Bounds on the spin states of a square of two-orbital ions with five electrons

The cluster has eight orbitals and five electrons, with model parameters in eV:
- ions A, C and D: orbitals a and b at ε = 0, with a raised by 0.3; U = 1.5, J = 0.3
- ion B: orbitals a and b at ε = 0, with a raised by 0.3; U = 1.5, J = 0.3
Each atom has Σ εᵢnᵢ + U Σ nᵢ↑nᵢ↓, plus Kanamori's (U − 5J/2)nᵢnⱼ − 2J Sᵢ·Sⱼ + J(c†ᵢ↑c†ᵢ↓cⱼ↓cⱼ↑ + h.c.) for each pair of its orbitals. The hopping −t Σσ (c†ᵢσ cⱼσ + h.c.) has t = 1.4 for A(a)–B(a), B(a)–C(a), C(a)–D(a) and A(a)–D(a).

E(S) is this finite model's lowest energy with total spin S, measured from 0.9 eV, the rounded minimum without hopping. Which spin is lowest, and how much of the Hilbert space does a proof need?

Bounds are rounded outwards (lower ones down, upper ones up, after a tiny safety margin that can shift even round values). Unless stated otherwise, differences and percentages come from the printed numbers.

Write n(s) for an atom with n electrons and spin s. The atomic multiplets used below are
- A, C and D: 0(0) at 0; 1(1/2) at 0 and 0.3; 2(1) at 0.9; 2(0) at 1.376, 1.5 and 2.224; 3(1/2) at 3.6
- B: 1(1/2) at 0 and 0.3; 2(1) at 0.9; 2(0) at 1.5

Sort the states of spin S into classes by the multiplet on each atom, merging classes that differ by a symmetry of the bond pattern. If a state's parts have lengths xₖ, then ⟨H⟩ ≥ Σ fₖxₖ² − 2Σ τₖₗxₖxₗ, where fₖ is class k's atomic energy and τₖₗ, for l < k, is the norm of the hopping between two classes. So this comparison matrix's lowest eigenvalue bounds E(S) from below. H also conserves the parity of the electron count in each of {A(a), B(a), C(a), D(a)}, A(b), B(b), C(b) and D(b), so each parity sector can have its own matrix, and E(S) is at least the least of their bounds. Numerically a lowest state lies in (even, odd, even, odd, odd) for S = 1/2 and 3/2 and (odd, odd, odd, odd, odd) for S = 5/2. There the matrix has 15 classes for S = 1/2, 13 classes for S = 3/2 and one class for S = 5/2. Hopping within a class lowers f by the amount shown.

class | A B C D | f | τ to earlier rows, S = 1/2 | τ to earlier rows, S = 3/2 | τ to earlier rows, S = 5/2 | x² at the bound, S = 1/2 | true weight
1 | 2(1) 1(1/2) 1(1/2) 1(1/2) | 0 | no such state | no such state | 2.80 within | – | –
2 | 2(1) 1(1/2) 1(1/2) 1(1/2) | 0.9 + 0.3 − 0.9 = 0.3 | – | – | no such state | 0.135 | 0.135
3 | 2(1) 1(1/2) 1(1/2) 1(1/2) | 0.9 + 0.3 − 0.9 = 0.3 | 1.71 to 2 | 1.98 to 2 | no such state | 0.210 | 0.267
4 | 2(0) 1(1/2) 1(1/2) 1(1/2) | 0.476 | 0.928 to 3 | 0.928 to 3 | no such state | 0.008 | 0.015
5 | 2(0) 1(1/2) 1(1/2) 1(1/2) | 1.5 + 0.3 − 0.9 = 0.9 | 1.71 to 3 | 1.71 to 3 | no such state | 0.060 | 0.029
6 | 2(0) 1(1/2) 1(1/2) 1(1/2) | 1.5 + 0.3 − 0.9 = 0.9 | 1.71 to 2, 0.536 to 4, 0.990 to 5 | 1.40 to 2, 0.536 to 4, 0.990 to 5 | no such state | 0.090 | 0.059
7 | 2(1) 1(1/2) 2(1) 0(0) | 0.9 | 1.98 to 3 | 1.98 to 3 | no such state | 0.065 | 0.112
8 | 2(1) 2(1) 1(1/2) 0(0) | 0.9 | 1.98 to 2, 1.71 to 7 | 1.98 to 2, 1.85 to 7 | no such state | 0.112 | 0.132
9 | 2(0) 1(1/2) 1(1/2) 1(1/2) | 1.324 | 2.24 to 3, 1.29 to 6 | 2.24 to 3, 1.29 to 6 | no such state | 0.038 | 0.063
10 | 2(1) 1(1/2) 2(0) 0(0) | 1.5 | 1.40 to 3, 1.40 to 6, 1.21 to 8 | 1.40 to 3, 1.40 to 6, 1.21 to 8 | no such state | 0.067 | <10⁻⁵
11 | 2(1) 2(0) 0(0) 1(1/2) | 1.5 | 1.71 to 2, 0.700 to 10 | 1.71 to 2, 1.40 to 10 | no such state | 0.040 | 0.029
12 | 2(1) 2(0) 1(1/2) 0(0) | 1.5 | 1.71 to 5, 1.40 to 7, 0.700 to 10 | 1.98 to 5, 1.57 to 7, 0.700 to 10 | no such state | 0.036 | 0.031
13 | 2(0) 1(1/2) 2(0) 0(0) | 2.1 | 1.98 to 6, 1.71 to 11 | no such state | no such state | 0.019 | 0.016
14 | 2(0) 2(0) 1(1/2) 0(0) | 2.1 | 1.71 to 5, 1.21 to 10, 0.990 to 13 | no such state | no such state | 0.027 | 0.007
15 | 3(1/2) 1(1/2) 0(0) 1(1/2) | 2.7 | 2.32 to 8, 1.21 to 11, 1.21 to 12, 1.21 to 14 | 1.98 to 8, 1.40 to 11, 1.40 to 12 | no such state | 0.028 | 0.029
16 | 3(1/2) 1(1/2) 1(1/2) 0(0) | 2.7 | 1.71 to 3, 0.990 to 6, 1.71 to 8, 0.990 to 11, 0.990 to 12, 0.990 to 14 | 1.71 to 3, 0.990 to 6, 1.40 to 8, 0.990 to 11, 0.990 to 12 | no such state | 0.065 | 0.076

With their entries unrounded, the matrices' lowest eigenvalues are at least −5.972, −5.776 and −2.801. Next, keep all states below a cut in f. Alone they give an upper bound. Keeping their coupling to the rest, whose own block is replaced by floors from its comparison matrix, gives a lower bound. For S = 1/2 the cuts keep 184, 720 and 996 of 1008 states. The last row is a verified diagonalization, and the others took 5.9 s in all.

method | E(1/2) | E(3/2) | E(5/2)
classes by charge alone | ≥ −8.744 | ≥ −8.140 | ≥ −5.647
classes by multiplet | ≥ −6.934 | ≥ −6.194 | ≥ −3.383
classes by multiplet and parity | ≥ −6.934 | ≥ −6.194 | ≥ −3.383
cut at 1 eV | [−6.934, −3.107] | [−6.194, −2.974] | [−2.801, −2.799]
cut at 3 eV | [−4.949, −4.541] | [−4.532, −4.531] | [−2.801, −2.799]
cut at 6 eV | [−4.542, −4.541] | [−4.532, −4.531] | [−2.801, −2.799]
all states | [−4.5417, −4.5416] | [−4.5316, −4.5315] | [−2.8001, −2.7999]

For S = 1/2 the multiplet bound in the sector shown misses the last row's upper end by 1.4304 eV, or 31% of |E(1/2)|, which measures the gain from hopping. Making the true state's couplings between classes all negative accounts for 3% of the unrounded slack; that part is interference around loops of classes. The ground state is a doublet, and the quartet is 10.0 to 10.2 meV higher. Given its upper bound, the rows down to the cut at 3 eV already exclude the other spins shown.

With every hopping scaled, the bound by multiplet and parity and a numerical eigenvector give these brackets.

factor | E(1/2) | E(3/2) | E(5/2) | width/|E(1/2)|
0.25 | [−0.882, −0.613] | [−0.886, −0.656] | [−0.70001, −0.69999] | 44%
0.5 | [−2.693, −1.850] | [−2.469, −1.838] | [−1.425, −1.399] | 46%
1.5 | [−11.249, −7.298] | [−10.035, −7.290] | [−5.355, −4.199] | 54%
2 | [−15.586, −10.075] | [−13.895, −10.068] | [−7.331, −5.599] | 55%